Bottom of the lowest band, from local energies, in a body-centred tetragonal lattice with space group I4̄

A particle in the infinite continuum has H = −∇² + V, where

V = −0.6 C₁ − 0.2 C₂
C₁ = cos x cos z + cos y cos z
C₂ = cos(2x + y) sin z − cos(x − 2y) sin z

The coordinates are the phases bᵢ·r of the conventional cell's reciprocal basis, so ∇² = ∂x² + ∂y² + 0.75∂z², with energies in units of ħ²b₁²/2m. Reciprocal vectors G = (h, j, l) have integer entries with h + j + l even, and |G|² = h² + j² + 0.75l². Bound the least energy E₀, which is measured from V's mean.

Bounds are rounded outwards (lower ones down, upper ones up). Percentages come from the printed numbers.

Term by term V ≥ −(0.6×2 + 0.2×2) = −1.6, and subdividing the cell proves V ≥ v = −1.21. To improve on E₀ ≥ −1.21, write H = (∇ + ∇S)†·(∇ + ∇S) + ε, with S real and periodic. Here ε = V + ∇²S − |∇S|² is the local energy of exp(−S). The first term is nonnegative and annihilates exp(−S), so min ε ≤ E₀ ≤ max ε (Barta).

Build S from C₁ and C₂. Each symmetrized wave C below has −∇²C = tC, so its coefficient in ∇Cᵢ·∇Cⱼ is that in CᵢCⱼ times (tᵢ + tⱼ − t)/2.

wave | t | size at most
C₁ | 1.75 | 2
C₂ | 5.75 | 2
C₃ = cos x cos y | 2 | 1
C₄ = cos 2z | 3 | 1
C₅ = cos 2x + cos 2y | 4 | 2
C₆ = cos x cos y cos 2z | 5 | 1
C₇ = sin x sin y sin 2z | 5 | 1
C₈ = cos 2x cos 2z + cos 2y cos 2z | 7 | 2
C₉ = cos 2x sin 2z − cos 2y sin 2z | 7 | 2
C₁₀ = cos(3x − y) + cos(x + 3y) | 10 | 2
C₁₁ = sin 2x sin 2y sin 2z | 11 | 1
C₁₂ = cos(3x + y) sin 2z − cos(x − 3y) sin 2z | 13 | 2
C₁₃ = cos(3x − y) cos 2z + cos(x + 3y) cos 2z | 13 | 2
C₁₄ = cos(4x + 2y) + cos(2x − 4y) | 20 | 2
C₁₅ = cos(4x + 2y) cos 2z + cos(2x − 4y) cos 2z | 23 | 2

C₁² = 1/2 + C₃ + (1/2) C₄ + (1/4) C₅ + C₆ + (1/4) C₈, so |∇C₁|² = 7/8 + (3/4) C₃ + (1/8) C₄ − (1/16) C₅ − (3/4) C₆ − (7/16) C₈
C₁C₂ = −(1/2) C₇ + (1/4) C₉ − (1/2) C₁₁ + (1/4) C₁₂, so ∇C₁·∇C₂ = −(5/8) C₇ + (1/16) C₉ + (7/8) C₁₁ − (11/16) C₁₂
C₂² = 1/2 − (1/2) C₄ − (1/2) C₁₀ + (1/2) C₁₃ + (1/4) C₁₄ − (1/4) C₁₅, so |∇C₂|² = 23/8 − (17/8) C₄ − (3/8) C₁₀ − (3/8) C₁₃ − (17/16) C₁₄ + (23/16) C₁₅

For S = s₁C₁ + s₂C₂, ε has mean −0.875 s₁² − 2.875 s₂², and its terms include C₁ times −0.6 − 1.75 s₁ and C₂ times −0.2 − 5.75 s₂.

The coefficients −12/35 and −4/115 would make ∇²S cancel V. Tuned for a term-by-term estimate, S = −0.34 C₁ − 0.035 C₂ gives
ε = −0.104671875 − 0.005 C₁ + 0.00125 C₂ − 0.0867 C₃ − 0.011846875 C₄ + 0.007225 C₅ + 0.0867 C₆ + 0.014875 C₇ + 0.050575 C₈ − 0.0014875 C₉ + 0.000459375 C₁₀ − 0.020825 C₁₁ + 0.0163625 C₁₂ + 0.000459375 C₁₃ + 0.0013015625 C₁₄ − 0.0017609375 C₁₅.
The waves add up to at most 0.3928 in size, so E₀ ≥ −0.498.

Tuned for the true minimum, S = −0.29 C₁ − 0.03 C₂ gives
ε = −0.076175 − 0.0925 C₁ − 0.0275 C₂ − 0.063075 C₃ − 0.0086 C₄ + 0.00525625 C₅ + 0.063075 C₆ + 0.010875 C₇ + 0.03679375 C₈ − 0.0010875 C₉ + 0.0003375 C₁₀ − 0.015225 C₁₁ + 0.0119625 C₁₂ + 0.0003375 C₁₃ + 0.00095625 C₁₄ − 0.00129375 C₁₅.
At (0, 0, π/2), ε ≈ −0.252, and subdivision proves −0.287 ≤ ε ≤ 0.19 everywhere.

Since min ε is concave in S, it can be maximized numerically, and then proved by subdivision. The listed waves join S in order of their terms' sizes in the last ε above. The shortfall is measured from the upper end of −0.10866 ≤ E₀ ≤ −0.10865, which Ritz's method and a Schur complement give in 448 fully symmetric functions (the ground state is positive, so it has that symmetry).

waves in S | rounded coefficients of C₁, C₂ | E₀ ≥ | relative shortfall | time
C₁ and C₂ | −0.29, −0.030 | −0.286 | 163% | 59 ms
+ C₃, C₈ | −0.32, −0.032 | −0.172 | 58% | 0.3 s
+ C₆, C₁₁, C₁₂ | −0.34, −0.036 | −0.139 | 28% | 0.5 s
+ C₄, C₅, C₇, C₉, C₁₀, C₁₃, C₁₄, C₁₅ | −0.34, −0.035 | −0.133 | 22% | 5.6 s
+ 15 more from the previous row's ε | −0.34, −0.034 | −0.1166 | 7.3% | 1.0 s

Add one wave to C₁ and C₂ and optimize again, for six of the 13 others. C₃ with a rounded coefficient of −0.038 gives E₀ ≥ −0.219 (removing 38% of the shortfall), C₆ with 0.016 gives −0.217 (39%) and C₈ with 0.010 gives −0.194 (52%). C₇, C₁₁ and C₁₂ each remove little or nothing.

Second-order perturbation theory gives −0.6²×(1/2)/1.75 − 0.2²×(1/2)/5.75 ≈ −0.10634, which is provably too high, by about 2.1% of |E₀|.